Where Temple's bound loses for ¹Σ⁺, ³Σ⁺ and ³Π in BeLiHe⁷⁺ (line, R = 0.5 bohr)

Two electrons move in the continuum around fixed nuclei: Be, He and Li lie on a line in that order, with spacing R, where R = 0.5. In atomic units Ĥ = h₁ + h₂ + 1/r₁₂, with h = −∇²/2 − 4/r_Be − 2/r_He − 3/r_Li. Energies omit the nuclear repulsion, 6/0.5 + 8/0.5 + 12/1 = 40. The point group is C∞v, of whose rotations about the z axis only multiples of 45° are used to sort the states. In each of the sectors ¹Σ⁺ (totally symmetric), ³Σ⁺ and ³Π (transforming like x), the levels are E₀ ≤ E₁ ≤ …, with each multiplet counted once. How is a trial function's residual spread over kinetic energy, and what does weighting it gain?

Bounds are rounded outwards (lower ones and ρ down, upper ones up), and gaps and percentages come from the printed numbers. Gaps, w and w·m are rounded up, and shares of ‖r‖² down.

Certified lower bounds on the levels of h include −15.836 (1σ), −11.914 (2σ), −7.201 (1π), −6.524 (3σ), −5.574 (4σ), −4.598 (2π) and −3.597 (3π). Their sums bound the levels of Ĥ, as the repulsion is positive. Bazley's projection, 1/r₁₂ ≥ (Q r₁₂ Q)⁻¹ with Q spanned by the pairs of 37 orbitals, restores part of it:

sector | some low configurations without repulsion | Bazley's E₀ ≥ | Bazley's E₁ ≥
¹Σ⁺ | (1σ)² −31.672, 1σ 2σ −27.750, (2σ)² −23.828 | −29.655 | −25.873
³Σ⁺ | 1σ 2σ −27.750, 1σ 3σ −22.360, 1σ 4σ −21.410 | −26.556 | −21.253
³Π | 1σ 1π −23.037, 1σ 2π −20.434, 1σ 3π −19.433 | −21.889 | −19.565

For a normalized ψ of K symmetrized correlated Gaussians, λ = ⟨Ĥ⟩ is an upper bound and r = (Ĥ − λ)ψ is the residual. If λ < ρ ≤ E₁, then (Ĥ − E₀)(Ĥ − ρ) ≥ 0, which gives Temple's E₀ ≥ λ − ‖r‖²/(ρ − λ). Even with half its kinetic energy, h is certified to stay above −25. So with T the electrons' kinetic energy and any s > 0, Ĥ + c ≥ (T + s)/2 for c = 50 + s/2. Dividing the product by Ĥ + c discounts the residual's short wavelengths, and gives the weighted bound E₀ ≥ λ − μ(ρ + c)/(ρ − λ) for a certified μ ≥ 2⟨r|(T + s)⁻¹|r⟩. Both norms are rounded up far enough to cover the rounding of λ.

Both norms come from m(t) = ⟨r|exp(−tT)|r⟩, in which kinetic energies above about 1/t are damped: ‖r‖² = m(0), and μ must be at least 2∫exp(−st)m(t)dt over t > 0. That integrand is convex, so trapezoids overestimate it, and any μ ≥ Σ w·m will do. The weight w is exp(−st) times the lengths of the intervals beside t, with 2/s for the unbounded one. Each sector's first table has m for several bases, and that sum for the largest, all rounded up. Its second compares some smaller bases' gaps with their error, estimated by the height δ of their λ above the best one.

¹Σ⁺ has ρ = −25.873, s = 10 and c = 55:

t | m, K = 16 | m, K = 64 | m, K = 256 | w | w·m
0 | 47.2 | 9.04 | 1.26 | 1.00×10⁻⁶ | 1.26×10⁻⁶
1×10⁻⁶ | not computed | not computed | 0.0845 | 5.00×10⁻⁶ | 4.23×10⁻⁷
5×10⁻⁶ | not computed | not computed | 0.0309 | 1.90×10⁻⁵ | 5.88×10⁻⁷
2×10⁻⁵ | not computed | 1.44 | 0.0109 | 9.50×10⁻⁵ | 1.04×10⁻⁶
0.0001 | 19.2 | 0.517 | 0.00377 | 0.000480 | 1.81×10⁻⁶
0.0005 | 7.35 | 0.171 | 0.00132 | 0.00190 | 2.51×10⁻⁶
0.002 | 2.43 | 0.0537 | 0.000465 | 0.00932 | 4.34×10⁻⁶
0.01 | 0.510 | 0.00971 | 8.14×10⁻⁵ | 0.0435 | 3.55×10⁻⁶
0.05 | 0.0624 | 0.000973 | 6.55×10⁻⁶ | 0.116 | 7.60×10⁻⁷
0.2 | 0.00680 | 0.000109 | 5.83×10⁻⁷ | 0.0474 | 2.77×10⁻⁸

The sum is at most 1.64×10⁻⁵. With μ = 1.64×10⁻⁵ and λ = −29.511116 the gap is 1.64×10⁻⁵·29.127/3.638116 ≤ 0.000132, against Temple's 1.26/3.638116 ≤ 0.347. So E₀ ∈ [−29.511248, −29.511116].

K | λ | δ | ‖r‖² | μ | Temple gap/δ | weighted gap/δ
1 | −27.454 | 2.06 | 123 | 2.98 | 38 | 27
2 | −28.468 | 1.04 | 123 | 1.68 | 46 | 18
4 | −29.044 | 0.467 | 101 | 0.812 | 68 | 16
8 | −29.379 | 0.132 | 74.2 | 0.299 | 160 | 19
16 | −29.476 | 0.0351 | 47.2 | 0.0804 | 373 | 19

³Σ⁺ has ρ = −21.253, s = 10 and c = 55:

t | m, K = 16 | m, K = 64 | m, K = 256 | w | w·m
0 | 39.0 | 7.91 | 1.35 | 1.00×10⁻⁶ | 1.35×10⁻⁶
1×10⁻⁶ | not computed | not computed | 0.0897 | 5.00×10⁻⁶ | 4.49×10⁻⁷
5×10⁻⁶ | not computed | not computed | 0.0307 | 1.90×10⁻⁵ | 5.84×10⁻⁷
2×10⁻⁵ | not computed | 1.05 | 0.0122 | 9.50×10⁻⁵ | 1.16×10⁻⁶
0.0001 | 13.1 | 0.397 | 0.00389 | 0.000480 | 1.87×10⁻⁶
0.0005 | 5.31 | 0.123 | 0.00133 | 0.00190 | 2.53×10⁻⁶
0.002 | 2.29 | 0.0422 | 0.000433 | 0.00932 | 4.04×10⁻⁶
0.01 | 0.509 | 0.00836 | 6.75×10⁻⁵ | 0.0435 | 2.94×10⁻⁶
0.05 | 0.0546 | 0.000703 | 5.47×10⁻⁶ | 0.116 | 6.35×10⁻⁷
0.2 | 0.00435 | 4.69×10⁻⁵ | 4.23×10⁻⁷ | 0.0474 | 2.01×10⁻⁸

The sum is at most 1.56×10⁻⁵. With μ = 1.56×10⁻⁵ and λ = −26.5312435 the gap is 1.56×10⁻⁵·33.747/5.2782435 ≤ 0.0000998, against Temple's 1.35/5.2782435 ≤ 0.256. So E₀ ∈ [−26.5313433, −26.5312435].

K | λ | δ | ‖r‖² | μ | Temple gap/δ | weighted gap/δ
4 | −26.089 | 0.442 | 113 | 0.843 | 53 | 13
8 | −26.394 | 0.137 | 77.2 | 0.281 | 110 | 13
16 | −26.498 | 0.0332 | 39.0 | 0.0704 | 224 | 14
32 | −26.5258 | 0.00544 | 22.6 | 0.0133 | 788 | 16
64 | −26.53068 | 0.000564 | 7.91 | 0.00153 | 2657 | 17

³Π has ρ = −19.565, s = 10 and c = 55 (its Gaussians also reach ³Φ, which Bazley's bound puts above −17.782):

t | m, K = 16 | m, K = 64 | m, K = 256 | w | w·m
0 | 23.9 | 5.85 | 1.01 | 5.00×10⁻⁶ | 5.05×10⁻⁶
5×10⁻⁶ | not computed | not computed | 0.0503 | 2.00×10⁻⁵ | 1.01×10⁻⁶
2×10⁻⁵ | not computed | 0.911 | 0.0258 | 9.50×10⁻⁵ | 2.46×10⁻⁶
0.0001 | 8.86 | 0.313 | 0.0119 | 0.000480 | 5.72×10⁻⁶
0.0005 | 3.47 | 0.115 | 0.00506 | 0.00190 | 9.62×10⁻⁶
0.002 | 1.32 | 0.0446 | 0.00208 | 0.00932 | 1.94×10⁻⁵
0.01 | 0.305 | 0.0102 | 0.000506 | 0.0435 | 2.21×10⁻⁵
0.05 | 0.0436 | 0.000993 | 5.50×10⁻⁵ | 0.116 | 6.38×10⁻⁶
0.2 | 0.00623 | 8.65×10⁻⁵ | 5.35×10⁻⁶ | 0.0474 | 2.54×10⁻⁷

The sum is at most 7.20×10⁻⁵. With μ = 7.23×10⁻⁵ and λ = −21.85727 the gap is 7.23×10⁻⁵·35.435/2.29227 ≤ 0.00112, against Temple's 1.01/2.29227 ≤ 0.441. So E₀ ∈ [−21.85839, −21.85727].

K | λ | δ | ‖r‖² | μ | Temple gap/δ | weighted gap/δ
1 | −20.345 | 1.51 | 63.2 | 1.90 | 54 | 57
2 | −21.115 | 0.742 | 69.8 | 1.02 | 61 | 31
4 | −21.539 | 0.318 | 58.6 | 0.511 | 93 | 29
8 | −21.758 | 0.0993 | 34.4 | 0.159 | 158 | 26
16 | −21.836 | 0.0213 | 23.9 | 0.0442 | 494 | 32

At most 2.72 m(t) of ‖r‖² can lie at kinetic energies T < 1/t, so the rest lies higher. That share is shown for the largest basis, using a lower bound on its ‖r‖². The table also gives the factors by which the error and the two norms fall as K grows, and the enclosure's width relative to the ionization energy (the ion's ground energy, from a separate trial function, less this level's upper bound: −15.831 + 29.511 = 13.680 for ¹Σ⁺, −15.831 + 26.531 = 10.700 for ³Σ⁺, −15.831 + 21.857 = 6.026 for ³Π).

sector | share of ‖r‖² | K | δ falls by | μ by | ‖r‖² by | width | seconds for the largest basis
¹Σ⁺ | 1 − 2.72·0.0845/1.25 ≥ 81% at T > 1000000 | 4 → 16 | 13 | 10 | 2.1 | 0.00096% | 18
³Σ⁺ | 1 − 2.72·0.0897/1.34 ≥ 81% at T > 1000000 | 16 → 64 | 59 | 46 | 4.9 | 0.00093% | 20
³Π | 1 − 2.72·0.0503/0.998 ≥ 86% at T > 200000 | 4 → 16 | 15 | 12 | 2.5 | 0.019% | 32